Lower bounds from smaller clusters, for p p p̄ K⁻ μ⁻

Five point charges move in continuous three-dimensional space, with H = Σ pᵢ²/2mᵢ + Σᵢ<ⱼ qᵢqⱼ/rᵢⱼ and ħ = 1. Particles 1 to 5 are p, p, p̄, K⁻, μ⁻, with charges +1, +1, −1, −1, −1 and masses 8.88, 8.88, 8.88, 4.672, 1 in muon masses, so that energies are in muonic hartree. Only Coulomb forces act, and nothing decays. E is the bottom of the spectrum, at zero total momentum, with identical particles symmetric in space. Labels such as 13 name groups of particles. Bound E by splitting H.

Bounds are rounded outwards (lower ones down, upper ones up). Gaps, and percentages of them, come from the printed numbers.

If H is split into pieces, E is at least the sum of their ground energies. An attraction −g/r with kinetic energy νk²/2, where the momentum k is conjugate to the separation, has the ground energy −g²/(2ν). An isolated pair has ν = 1/mᵢ + 1/mⱼ:
attracting pairs | g | ν | energy alone
13, 23 | 1 | 1/8.88 + 1/8.88 | −2.22
14, 24 | 1 | 1/8.88 + 1/4.672 | −1.531
15, 25 | 1 | 1/8.88 + 1 | −0.4494

Drop the repulsions (12, 34, 35, 45) and divide each particle's kinetic energy equally among its attractions. Rounded down, the pairs get ν₁₃ = ν₂₃ = 0.09384; ν₁₄ = ν₂₄ = 0.1445; ν₁₅ = ν₂₅ = 0.5375, so E ≥ −½[2 × 1/0.09384 + 2 × 1/0.1445 + 2 × 1/0.5375] ≥ −19.438. Better, particle 1 gives 0.73 to 13 and 0.27 to 14; 2 gives 0.73 to 23 and 0.27 to 24; 3 gives 0.5 to 13 and 0.5 to 23; 4 gives 0.5 to 14 and 0.5 to 24; 5 gives 0.5 to 15 and 0.5 to 25. Then ν₁₃ = ν₂₃ = 0.1385; ν₁₄ = ν₂₄ = 0.1374; ν₁₅ = ν₂₅ = 0.5, and E ≥ −½[2 × 1/0.1385 + 2 × 1/0.1374 + 2 × 1/0.5] ≥ −16.499.

At zero total momentum p₁ can be eliminated, and any combination Σcₙpₙ with cⱼ − cᵢ = 1 (and c₁ = 0) is conjugate to the separation of i and j. A semidefinite program picks
k₁₃ = 0.63p₂ + p₃ + 0.43p₄ + 0.47p₅, ν₁₃ = 0.1761
k₁₄ = 0.43p₂ + 0.3p₃ + p₄ + 0.32p₅, ν₁₄ = 0.213
k₁₅ = 0.06p₂ + 0.05p₃ + 0.05p₄ + p₅, ν₁₅ = 0.553
k₂₃ = −0.63p₂ + 0.37p₃ − 0.2p₄ − 0.17p₅, ν₂₃ = 0.1761
k₂₄ = −0.43p₂ − 0.13p₃ + 0.57p₄ − 0.11p₅, ν₂₄ = 0.213
k₂₅ = −0.06p₂ − 0.02p₃ − 0.02p₄ + 0.94p₅, ν₂₅ = 0.553
To three decimals, Σνk² is 0.223p₂² + 0.225p₃² + 0.323p₄² + 1.11p₅² + 0.223p₂·p₃ + 0.223p₂·p₄ + 0.225p₂·p₅ + 0.225p₃·p₄ + 0.225p₃·p₅ + 0.227p₄·p₅, and twice the kinetic energy is 0.225p₂² + 0.225p₃² + 0.327p₄² + 1.113p₅² + 0.225p₂·p₃ + 0.225p₂·p₄ + 0.225p₂·p₅ + 0.225p₃·p₄ + 0.225p₃·p₅ + 0.225p₄·p₅. Unrounded, the latter minus the former is positive semidefinite. So E ≥ −½[2 × 1/0.1761 + 2 × 1/0.213 + 2 × 1/0.553] ≥ −12.182.

A triple can also keep part of a repulsion. Each takes a positive part of the kinetic form, which fixes its three ν (rounded here, with their shares of the isolated values; the rest of each is spent in triples that lack that pair). Its energy is at least inf (hφ)/φ for its Hamiltonian h and any φ > 0 (Barta). Here log φ is a polynomial of 255 terms in compactified distances, and Bernstein expansions verify the infimum. With optimized shares:
134 (and likewise 234): potential −0.37/r₁₃ − 0.45/r₁₄ + 0.5/r₃₄, with ν₁₃ = 0.08363 (37%), ν₁₄ = 0.12371 (38%), ν₃₄ = 0.00531 (1.6%). Its pair 13 alone would have −0.8185, and the triple is above −0.8249.
135 (and likewise 235): potential −0.16/r₁₃ − 0.51/r₁₅ + 0.5/r₃₅, with ν₁₃ = 0.03265 (14%), ν₁₅ = 0.33140 (30%), ν₃₅ = 0.15601 (14%). Its pair 15 alone would have −0.3924, and the triple is above −0.3999.
145 (and likewise 245): potential −0.19/r₁₄ − 0.49/r₁₅ + 0.5/r₄₅, with ν₁₄ = 0.04898 (15%), ν₁₅ = 0.32579 (29%), ν₄₅ = 0.16119 (13%). Its pair 14 alone would have −0.3685, and the triple is above −0.3725.
123: potential −0.47/r₁₃ − 0.47/r₂₃ + 0.56/r₁₂, with ν₁₃ = 0.1012 (45%), ν₂₃ = 0.1012 (45%), ν₁₂ = 0.0034 (1.5%). Its pair 13 alone would have −1.091, and the triple is above −1.0980.
124: potential −0.36/r₁₄ − 0.36/r₂₄ + 0.44/r₁₂, with ν₁₄ = 0.1213 (37%), ν₂₄ = 0.1213 (37%), ν₁₂ = 0.0001 (0.044%). Its pair 14 alone would have −0.5342, and the triple is above −0.5386.
No attraction goes to 125. So E ≥ −2 × 0.8249 − 2 × 0.3999 − 2 × 0.3725 − 1.0980 − 0.5386 ≥ −4.832.

From above, 300 correlated Gaussians give E ≤ −3.876, in ball arithmetic. Relative to that energy:
pieces | E ≥ | gap | seconds
pairs, equal shares | −19.438 | 401% | –
pairs, tuned shares | −16.499 | 326% | –
pairs, mixed momenta | −12.182 | 214% | 0.03
triples | −4.832 | 25% | 87
Thus −4.832 ≤ E ≤ −3.876, from the row for triples. Triples close 88% of the gap that pairs leave.

The rest is uncertified. The triples' own trial energies add up to −4.784, so up to about 5.0% of their gap comes from bounding them, and the rest from the splitting. With the repulsions dropped, the best triples would give about −11.7. In the Gaussian state the repulsion is 1.70 (12), 1.62 (34), 0.00834 (35) and 0.00834 (45), or 40% of the pairs' gap of 8.306. Each triple's mean in that state exceeds its bound. The last column is the loss, relative to |E|, of the best splitting without that triple and its copies.
triple | mean | excess, over all copies | loss without it
134 (×2) | −0.6739 | 0.3020 | 47%
135 (×2) | −0.3068 | 0.1862 | 10%
145 (×2) | −0.2698 | 0.2054 | 8.9%
123 | −0.9972 | 0.1008 | 25%
124 | −0.3779 | 0.1607 | 13%

The relaxations' optimal ⟨1/r⟩, beside the Gaussian state's:
pairs | coupling | pairs' optimum | triples' optimum | Gaussians
12 | +1 | dropped | 0.62 | 1.70
13, 23 | −1 | 5.68 | 2.7 | 3.17
14, 24 | −1 | 4.69 | 1.9 | 2.37
15, 25 | −1 | 1.81 | 0.77 | 0.00834
34 | +1 | dropped | 0.40 | 1.62
35 | +1 | dropped | 0.086 | 0.00834
45 | +1 | dropped | not resolved | 0.00834